Both bounds from the moments of r₁₂: masses 4/3 and 1 with the repulsion 1/(2r²)

In the 3D continuum, two particles around a fixed centre have, in scaled units,
H = 3p₁²/8 + p₂²/2 − 1/r₁ − 1/r₂ + V, with V = 1/(2r₁₂²).
Bound the lowest energy E.

Final and intermediate bounds are rounded outwards (lower ones down, upper ones up), with their terms rounded in the safe direction and Δ down. Gaps come from the printed bounds.

1. The bare state. Without V the ground state is φ = exp(−4r₁/3 − r₂), at −7/6, and the next level is 3/8 higher. That alone gives E ≥ −1.1667. Convolving the two clouds gives u = r₁₂ the density −(18432u/343 − 1024u²/49)e^(−2u) + (18432u/343 + 768u²/49)e^(−8u/3), so
⟨1/u²⟩ = 800/49 − (18432/343)·ln(4/3) ≈ 0.867184, ⟨1/u⟩ = 244/343, ⟨u⟩ = 5295/2744, ⟨u²⟩ = 75/16, ⟨u³⟩ ≈ 13.6750, ⟨u⁴⟩ = 23805/512, ⟨u⁵⟩ ≈ 180.395, ⟨u⁶⟩ ≈ 786.346.

2. Lower bounds. For any f(u), write ⟨f⟩φ as fφ plus a part orthogonal to φ. A state's overlap with the first is limited by its ⟨V⟩, and with the second by its excitation energy, through Cauchy–Schwarz. So E ≥ −7/6 + Δ whenever 0 < Δ < 3/8 and ⟨f⟩²/Δ ≥ ⟨f²/V⟩ + Var f/(3/8 − Δ).
f = 1 is Bazley's choice: ⟨1/V⟩ ≤ 9.375 allows Δ = 0.1066, so E ≥ −1.0601.
f = 1 − 0.2u: f² = 1 − 0.4u + 0.04u², ⟨f⟩ ≥ 0.61406, ⟨f²/V⟩ ≤ 2.1546 and Var f ≤ 0.03856. As 0.61406²/0.1614 ≥ 2.1546 + 0.03856/(3/8 − 0.1614), E ≥ −1.0053.
f = 1 − 0.37u + 0.036u²: f² = 1 − 0.74u + 0.2089u² − 0.02664u³ + 0.001296u⁴, ⟨f⟩ ≥ 0.45477, ⟨f²/V⟩ ≤ 0.98802 and Var f ≤ 0.04041. As 0.45477²/0.1739 ≥ 0.98802 + 0.04041/(3/8 − 0.1739), E ≥ −0.9928.

3. Upper bounds. The trial state g(u)φ lies ⟨(7/8)g′² + Vg²⟩/⟨g²⟩ above −7/6.
g = 1: E ≤ −7/6 + 0.43360 = −2749/3750 ≤ −0.7330.
g = 1 + u: g² = 1 + 2u + u² and g′² = 1, so E ≤ −7/6 + (0.875 + 1.6450)/9.5468 ≤ −0.9027.
A quadratic term would gain less than 0.0007 (uncertified).

Result: −0.9928 ≤ E ≤ −0.9027. Relative to the trial energy's rise above step 1, 0.264, the gaps are 59.6% (constant f), 38.9% (linear f) and 34.1% (quadratic f).

Second case. Two particles around a fixed centre have, in scaled units,
H = 3p₁²/8 + p₂²/2 − 1/r₁ − 1/r₂ + V, with V = 1/(3r₁₂²).

1. The bare state. As in the last case.

2. Lower bounds. Now E ≥ −7/6 + Δ whenever 0 < Δ < 3/8 and ⟨f⟩²/Δ ≥ ⟨f²/V⟩ + Var f/(3/8 − Δ).
f = 1 is Bazley's choice: ⟨1/V⟩ ≤ 14.063 allows Δ = 0.0711, so E ≥ −1.0956.
f = 1 − 0.22u: f² = 1 − 0.44u + 0.0484u², ⟨f⟩ ≥ 0.57547, ⟨f²/V⟩ ≤ 2.7625 and Var f ≤ 0.04666. As 0.57547²/0.1126 ≥ 2.7625 + 0.04666/(3/8 − 0.1126), E ≥ −1.0541.
f = 1 − 0.4u + 0.04u²: f² = 1 − 0.8u + 0.24u² − 0.032u³ + 0.0016u⁴, ⟨f⟩ ≥ 0.41563, ⟨f²/V⟩ ≤ 1.1749 and Var f ≤ 0.04531. As 0.41563²/0.1272 ≥ 1.1749 + 0.04531/(3/8 − 0.1272), E ≥ −1.0395.

3. Upper bounds. The trial state g(u)φ lies ⟨(7/8)g′² + Vg²⟩/⟨g²⟩ above −7/6.
g = 1: E ≤ −7/6 + 0.28907 ≤ −0.8775.
g = 1 + 0.6u: g² = 1 + 1.2u + 0.36u² and g′² = 0.36, so E ≤ −7/6 + (0.315 + 0.69361)/5.0030 ≤ −0.9650.
g = 1 + 0.8u − 0.05u²: g² = 1 + 1.6u + 0.54u² − 0.08u³ + 0.0025u⁴ and g′² = 0.64 − 0.16u + 0.01u², so E ≤ −7/6 + (0.3309 + 0.80091)/5.6409 ≤ −0.9660.

Result: −1.0395 ≤ E ≤ −0.9660. Relative to the trial energy's rise above step 1, 0.2007, the gaps are 64.6% (constant f), 43.9% (linear f) and 36.6% (quadratic f).

Third case. Two particles around a fixed centre have, in scaled units,
H = 3p₁²/8 + p₂²/2 − 1/r₁ − 1/r₂ + V, with V = 1/(4r₁₂²).

1. The bare state. As in the last case.

2. Lower bounds. Now E ≥ −7/6 + Δ whenever 0 < Δ < 3/8 and ⟨f⟩²/Δ ≥ ⟨f²/V⟩ + Var f/(3/8 − Δ).
f = 1 is Bazley's choice: ⟨1/V⟩ ≤ 18.75 allows Δ = 0.0533, so E ≥ −1.1134.
f = 1 − 0.22u: f² = 1 − 0.44u + 0.0484u², ⟨f⟩ ≥ 0.57547, ⟨f²/V⟩ ≤ 3.6833 and Var f ≤ 0.04666. As 0.57547²/0.0861 ≥ 3.6833 + 0.04666/(3/8 − 0.0861), E ≥ −1.0806.
f = 1 − 0.42u + 0.044u²: f² = 1 − 0.84u + 0.2644u² − 0.03696u³ + 0.001936u⁴, ⟨f⟩ ≥ 0.39579, ⟨f²/V⟩ ≤ 1.3941 and Var f ≤ 0.04640. As 0.39579²/0.1002 ≥ 1.3941 + 0.04640/(3/8 − 0.1002), E ≥ −1.0665.

3. Upper bounds. The trial state g(u)φ lies ⟨(7/8)g′² + Vg²⟩/⟨g²⟩ above −7/6.
g = 1: E ≤ −7/6 + 0.21680 = −1781/1875 ≤ −0.9498.
g = 1 + 0.4u: g² = 1 + 0.8u + 0.16u² and g′² = 0.16, so E ≤ −7/6 + (0.14 + 0.39908)/3.2937 ≤ −1.0029.
g = 1 + 0.5u − 0.03u²: g² = 1 + u + 0.19u² − 0.03u³ + 0.0009u⁴ and g′² = 0.25 − 0.06u + 0.0036u², so E ≤ −7/6 + (0.1323 + 0.42873)/3.4518 ≤ −1.0041.

Result: −1.0665 ≤ E ≤ −1.0041. Relative to the trial energy's rise above step 1, 0.1626, the gaps are 67.2% (constant f), 47.0% (linear f) and 38.4% (quadratic f).